A renormalized lower bound for a spin-½ chain with XX, XZ, ZX and Z terms

Each site n ∈ ℤ has a spin ½, with Pauli matrices Xₙ, Yₙ, Zₙ, and

H = Σₙ [XₙXₙ₊₁ + 0.75 (XₙZₙ₊₁ + ZₙXₙ₊₁) + Zₙ].

Bound the ground-state energy per site, e, by consistent marginals that a matrix-product tensor compresses.

Bounds are rounded outwards (lower ones down, upper ones up). Gaps come from the printed numbers.

Take the matrix-product state with A(↑) = [[3, −8], [8, −2]] and A(↓) = [[15, 2], [−2, −7]]. On the entries 11, 12, 22 of a symmetric M, its transfer map M → ΣAMAᵀ is [[234, 12, 68], [−6, −179, 2], [68, −4, 53]], with leading eigenvalue 256.58. Contracting with the left and right fixed points [[0.749, 0.009], [0.009, 0.251]] and [[0.749, −0.009], [−0.009, 0.251]] (shown rounded) gives ⟨XₙXₙ₊₁⟩ = −0.3751, ⟨XₙZₙ₊₁⟩ = −0.4603, ⟨ZₙXₙ₊₁⟩ = −0.4603 and ⟨Zₙ⟩ = −0.6235, so e ≤ −1.6890. Bond dimension χ = 32 gives e ≤ −1.69460. The best product state found has −1.60128, which puts the correlation energy at about 0.09332. Gaps to −1.69460, in brackets below, are fractions of that.

Minimizing the energy over density matrices of a window whose left and right marginals agree gives e ≥ −2.062 on 2 sites (394%), −1.801 on 3 (114%), −1.753 on 4 (63%), −1.729 on 5 (37%), −1.718 on 6 (25%) and −1.710 on 7 (17%), the last in 4 s.

Beyond six sites, keep only ω = (1⊗W⊗1)ρ(1⊗W⊗1)ᵀ, of side 4χ², where W sends the inner spins to the product of their matrices: ↑↑ → [[−55, −8], [8, −60]], ↑↓ → [[61, 62], [124, 30]], ↓↑ → [[61, −124], [−62, 30]], ↓↓ → [[221, 16], [−16, 45]], and so on. If R and L multiply in one more spin's matrix on the right and on the left, the next length's ω′ ⪰ 0 has tr_right ω′ = (1⊗R)ω(1⊗R)ᵀ and tr_left ω′ = (L⊗1)ω(L⊗1)ᵀ. The true state meets all these conditions whatever the tensor, so each entry below is a lower bound on e. A column ends when it stalls, closes the gap or reaches a preset length.

sites | side of ρ | the tensor above | a χ = 3 tensor with energy −1.6913 | a χ = 4 tensor with energy −1.69453
8 | 256 | −1.707 (13%), 0.3 s | −1.707 (13%), 0.8 s | −1.707 (13%), 4 s
12 | 4096 | −1.6991 (4.8%), 0.5 s | −1.6988 (4.5%), 2 s | −1.6987 (4.4%), 17 s
16 | 65536 | −1.6973 (2.9%), 0.7 s | −1.6966 (2.1%), 3 s | −1.6965 (2.0%), 31 s
24 | 2²⁴ | −1.6965 (2.0%), 1 s | −1.69550 (0.96%), 6 s | −1.69509 (0.53%), 63 s
32 | 2³² | −1.6964 (1.9%), 2 s | −1.69532 (0.77%), 9 s | not run

Compression leaves a gap of 0.00049 at best in this table, 31 times smaller than the 0.01540 of seven full sites. A random χ = 2 tensor gives −1.707 (13%) on 12 sites. Altogether −1.69509 ≤ e ≤ −1.69460. The lower bound comes from the table's entry for 24 sites and χ = 4, and the upper from the state with χ = 32, by separate certificates that are not printed.

uncertified mean | optimum on 24 sites, χ = 4 | a trial state of large χ
XₙXₙ₊₁ | −0.3862 | −0.3801
XₙZₙ₊₁ | −0.4683 | −0.4685
ZₙXₙ₊₁ | −0.4683 | −0.4685
Zₙ | −0.6065 | −0.6118